The ground-state spin of Fe₇Mo as a sulfide-bridged trigonal prism with both ends capped

Sites 1, 5, 6, 7 are Fe³⁺ (s = 5/2); sites 2, 3, 4 are Fe²⁺ (s = 2); site 8 is Mo³⁺ (s = 3/2). H = Σ J Sᵢ·Sⱼ over 15 bonds (model values, cm⁻¹):
J = 300 on 5–6, 5–7, 5–8, 6–7, 6–8, 7–8
J = 200 on 1–2, 1–3, 1–4
J = 100 on 2–3, 2–4, 2–5, 3–4, 3–6, 4–7
Without diagonalizing, which total spin from 1/2 to 35/2 has the least energy E(S)? M is the total Sᶻ.

Bounds are rounded outwards (lower ones down, upper ones up). Differences and the percentage come from the printed bounds.

Lieb–Mattis fails on the loop 1–2–3–1, with its 3 antiferromagnetic bonds. A best collinear state turns 3, 4, 5, 8 down and frustrates 1–2, 3–4, 5–8, 6–7, for an energy −14700 + 2×4400 = −5900 and |M| = 3/2.

S(A) sums the spins on the sites A, and a ⊗ b → c gives the sizes of two spins and of their sum. In a coupled state Sᵢ acts as gᵢS(A) (projection theorem), with g = 1 at first. Joining A to B adds the energy K times the product S(A)·S(B), where K = Σ J gᵢgⱼ over the bonds between them:
  Align S(2,7) to 9/2: g = 4/9 for s = 2 and 5/9 for s = 5/2.
  Align S(4,5) to 9/2: g = 4/9 for s = 2 and 5/9 for s = 5/2.
  S₆ with S₈, 5/2 ⊗ 3/2 → 1: product (2 − 8.75 − 3.75)/2 = −5.25, K = 300, energy −1575; g scales by (8.75 − 5.25)/2 = 7/4 and −3/4.
  S(2,7) with S(4,5), 9/2 ⊗ 9/2 → 2: product (6 − 24.75 − 24.75)/2 = −21.75, K = 100×(4/9)×(4/9) + 2×100×(4/9)×(5/9) + 300×(5/9)×(5/9) = 13100/81, energy −94975/27; g scales by 1/2 and 1/2.
  S₁ with S(6,8), 5/2 ⊗ 1 → 7/2: product (15.75 − 8.75 − 2)/2 = 2.5, K = 0, energy 0; g scales by (8.75 + 2.5)/15.75 = 5/7 and 2/7.
  S(2,4,5,7) with S₃, 2 ⊗ 2 → 4: product (20 − 6 − 6)/2 = 4, K = 2×100×(2/9) = 400/9, energy 1600/9; g scales by 1/2 and 1/2.
  S(1,6,8) with S(2,3,4,5,7), 7/2 ⊗ 4 → 1/2: product (0.75 − 15.75 − 20)/2 = −17.5, K = 2×200×(1/9)×(5/7) + 200×(1/2)×(5/7) + 100×(1/2)×(1/2) + 2×300×(5/36)×(1/2) + 2×300×(−3/14)×(5/36) = 9575/63, energy −47875/18.
So min E ≤ −1575 − 94975/27 + 1600/9 − 47875/18 < −7574.5, with S = 1/2. A matrix-product state certifies E(1/2) ≤ −7977.7. Any sector with a lower bound above that is out.

Split H − 810M into solvable pieces, whose minima add up to a lower bound. M′ is a piece's own M:
  100 S₂·S₅ − 210M′ is least at 2 ⊗ 5/2 → 3/2: 100×(−5.5) − 210×(3/2) = −865; likewise S₃·S₆ and S₄·S₇
  20 S₁·S(2,3,4) − 90M′ is least at 5/2 ⊗ 6 → 7/2: 20×(−17.5) − 90×(7/2) = −665
  40 S(1,2,3)² − 210M′ is least at spin 5/2: 40×8.75 − 210×(5/2) = −175; likewise S(1,2,4)² and S(1,3,4)²
  10 S(1,2,3,4)² − 90M′ is least at spin 7/2: 10×15.75 − 90×(7/2) = −157.5
  150 S(5,6,7,8)² − 600M′ is least at spin 1: 150×2 − 600×1 = −300
Bonds in several pieces get their full J: 2×80 + 2×20 = 200 on 1–2; 80 + 20 = 100 on 2–3 (and bonds equivalent by symmetry). The pieces' fields total 3×210 + 2×90 = 810 on 1, 2, 3, 4; 600 + 210 = 810 on 5, 6, 7; 600 on 8. The field missing on single spins costs at most 210×(3/2) = 315. Subtract the squares' s(s+1) terms, 7257.5. The sum is −3×865 − 665 − 3×175 − 157.5 − 300 − 315 − 7257.5 = −11815, so at M = S, E(S) ≥ −11815 + 810S. That reaches −7977.7 at S ≈ 4.74, and excludes S ≥ 11/2.

A moment bound minimizes ⟨H⟩ requiring only ⟨O†O⟩ ≥ 0 for spin polynomials O of a given degree (at degree 3, scalars and vectors on connected sites), and that S² acts as S(S+1) in the moments used. Optimality adds two facts about a sector's lowest state: ⟨[H, Sᵢ·Sⱼ×Sₖ]⟩ = 0, and ⟨[O, [H, O]]⟩ ≥ 0 for O = Σ c Sᵢ·Sⱼ. Certified bounds on E(S) (costs are for S = 1/2), with a dash where one wasn't run:
S | multiplets | degree 1 (9 moments, <0.1 s) ≥ | degree 2 (100, 0.1 s) ≥ | + optimality (100, 0.3 s) ≥ | + degree 3 (556, 1 s) ≥ | trial ≤
1/2 | 2740 | −9028.0 | −8135.8 | −8112.9 | −8013.1 | −7977.7
3/2 | 5116 | −8997.2 | −8074.5 | −8049.3 | −7949.9 | −7911.4
5/2 | 6840 | −8816.4 | −7871.7 | – | – | –
7/2 | 7754 | −8474.3 | −7505.1 | – | – | –
9/2 | 7850 | −7947.4 | – | – | – | –
The spins not listed are already excluded.

Degree 1 removes S = 9/2; degree 2 removes S = 5/2 and 7/2; optimality removes none; degree 3 removes S = 3/2. E(1/2) is enclosed to 35.4 cm⁻¹ (0.44% of 7977.7). So the ground state has S = 1/2, and not the collinear 3/2. The lowest level of another spin lies between −7949.9 + 7977.7 = 27.8 and −7911.4 + 8013.1 = 101.7 cm⁻¹ higher.

Uncertified, symmetrized ⟨Sᵢ·Sⱼ⟩ at S = 1/2 in the last relaxation (trial state in brackets), for one bond of each symmetry class: −3.72 (−3.69) on 1–2, −0.22 (−0.24) on 2–3, −5.16 (−5.13) on 2–5, −3.20 (−3.22) on 5–6, −1.43 (−1.40) on 5–8.